Weighted Anderson clusters for a spin-(½, 1, 1, 1) Heisenberg strip with four sites, three triangles and one square per cell

Each cell n ∈ ℤ has spins aₙ, bₙ, cₙ and dₙ of lengths ½, 1, 1 and 1 (ħ = 1), and

H = Σₙ [aₙ·bₙ − aₙ·cₙ − cₙ·bₙ₊₁ + aₙ·dₙ + dₙ·bₙ₊₁ + bₙ·cₙ + cₙ·aₙ₊₁ + bₙ·aₙ₊₁].

Bound the ground-state energy per cell, e, by sharing each coupling among its copies in a finite cluster, equally and then optimally.

Gaps come from the printed, rounded bounds.

If the translates of K add up to H, then e is at least K's lowest level. All bounds are verified and rounded outwards. On the consecutive sites a₁, b₁, c₁, d₁, a₂, b₂ (written a₁…b₂), equal shares give

K = (1/2) (a₁·b₁ + a₂·b₂) − a₁·c₁ − c₁·b₂ + a₁·d₁ + d₁·b₂ + b₁·c₁ + c₁·a₂ + b₁·a₂.

The lowest sectors of K begin at −6.273 for total spin 0 (9 multiplets), −5.775 for 1 (21), −4.588 for 2 (21) and −2.888 for 3 (13). So e ≥ −6.273.

On a₁…c₂, equal shares give

K = (1/2) (a₁·b₁ + a₂·b₂ + b₁·c₁ + b₂·c₂) − (1/2) (a₁·c₁ + a₂·c₂) − c₁·b₂ + a₁·d₁ + d₁·b₂ + c₁·a₂ + b₁·a₂.

The lowest sectors of K begin at −6.013 for total spin 0 (21 multiplets), −5.914 for 1 (51), −5.277 for 2 (55) and −4.318 for 3 (39). So e ≥ −6.013.

The lowest multiplet has ⟨a₁·b₁⟩ = −0.392 and ⟨a₂·b₂⟩ = −0.406; ⟨a₁·c₁⟩ = 0.444 and ⟨a₂·c₂⟩ = 0.458; ⟨b₁·c₁⟩ = −0.68 and ⟨b₂·c₂⟩ = −1.31. To first order, moving part of a positive coupling to a copy with a higher mean, or of a negative coupling to a copy with a lower mean, raises the level. Optimizing and rounding gives

K = 0.5 a₁·b₁ + 0.5 a₂·b₂ − 0.55 a₁·c₁ − 0.45 a₂·c₂ − c₁·b₂ + a₁·d₁ + d₁·b₂ + 0.65 b₁·c₁ + 0.35 b₂·c₂ + c₁·a₂ + b₁·a₂.

The lowest sectors of K begin at −5.9251 for total spin 0, −5.915 for 1, −5.257 for 2 and −4.250 for 3. So e ≥ −5.926. This cluster's −5.919 in the table below uses the shares before rounding.

Matrix-product states of bond dimension χ give e ≤ −5.119 (χ = 2), −5.448 (χ = 4), −5.553 (χ = 8), −5.601 (χ = 16), −5.610 (χ = 32) and −5.611 (χ = 48). For 8 of the 13 clusters tried, picked by their results, the table has the lower bound with equal shares, that level's total spin, and the bound with optimized shares. A gap is the distance to −5.611 as a fraction of |e| ≈ 5.611.

cluster | spins | states | equal shares | total spin | gap | optimized | gap | time
a₁…b₂ | 6 | 324 | −6.273 | 0 | 12% | −6.273 | 12% | 0.01 s
a₁…c₂ | 7 | 972 | −6.013 | 0 | 7.2% | −5.919 | 5.5% | 0.07 s
a₁…d₂ | 8 | 2916 | −5.871 | 0 | 4.6% | −5.810 | 3.5% | 0.1 s
b₁…a₃ | 8 | 2916 | −5.966 | 0 | 6.3% | −5.836 | 4.0% | 0.08 s
c₁…b₃ | 8 | 2916 | −5.990 | 0 | 6.8% | −5.859 | 4.4% | 0.09 s
d₁…c₃ | 8 | 2916 | −6.123 | 0 | 9.1% | −5.902 | 5.2% | 0.1 s
a₁…a₃ | 9 | 5832 | −5.973 | ½ | 6.5% | −5.746 | 2.4% | 0.2 s
d₁…a₄ | 10 | 17496 | −5.813 | 3/2 | 3.6% | −5.732 | 2.2% | 1 s

So −5.732 ≤ e ≤ −5.611. The lower bound comes from the row d₁…a₄, by a separate certificate that is not printed. Optimized, a₁…d₂ already beats the −5.813 of ten spins with equal shares. On a₁…d₂ optimizing gains 0.061. With the rest kept equal, reweighting aₙ·bₙ, aₙ·dₙ and bₙ·cₙ alone recovers over 99.9% of the unrounded gain; aₙ·cₙ alone, 7% (separate gains need not add up).

On d₁…a₄, the rounded shares below, listed from left to right, prove e ≥ −5.735. This cluster's −5.732 in the table above uses the shares before rounding. At the optimum, some state of the lowest level gives all copies of a term one mean. The means are uncertified.

term | copies' means at equal shares | new shares | common mean at the optimum | trial state
aₙ·bₙ | −0.60, −0.58 | 0.2, 0.8 | −0.593 | −0.598
aₙ·cₙ | 0.47, 0.41 | −0.1, −0.9 | 0.473 | 0.469
cₙ·bₙ₊₁ | 0.95 | −1 | 0.920 | 0.893
aₙ·dₙ | −0.75, −0.73 | 0.34, 0.66 | −0.716 | −0.682
dₙ·bₙ₊₁ | −1.59, −1.40 | 0.19, 0.81 | −1.464 | −1.442
bₙ·cₙ | −1.15, −1.13 | 0.47, 0.53 | −1.254 | −1.239
cₙ·aₙ₊₁ | −0.57, −0.96 | 0.69, 0.31 | −0.585 | −0.562
bₙ·aₙ₊₁ | 0.25, 0.35 | 0.64, 0.36 | 0.274 | 0.272

With coupling J on aₙ·bₙ, aₙ·dₙ, dₙ·bₙ₊₁, bₙ·cₙ, cₙ·aₙ₊₁ and bₙ·aₙ₊₁, the cluster a₁…c₂ has these rounded best shares. The upper bounds use χ ≤ 16.

J | equal-share bound | shares of aₙ·bₙ | aₙ·cₙ | bₙ·cₙ | e ≥ | e ≤
0.25 | −2.583 | 0.12, 0.13 | −0.64, −0.36 | 0.18, 0.07 | −2.556 | −2.474
0.5 | −3.710 | 0.25, 0.25 | −0.6, −0.4 | 0.35, 0.15 | −3.659 | −3.498
1.5 | −8.346 | 0.75, 0.75 | −0.5, −0.5 | 1, 0.5 | −8.225 | −7.732
2 | −10.694 | 1, 1 | −0.4, −0.6 | 1.3, 0.7 | −10.540 | −9.876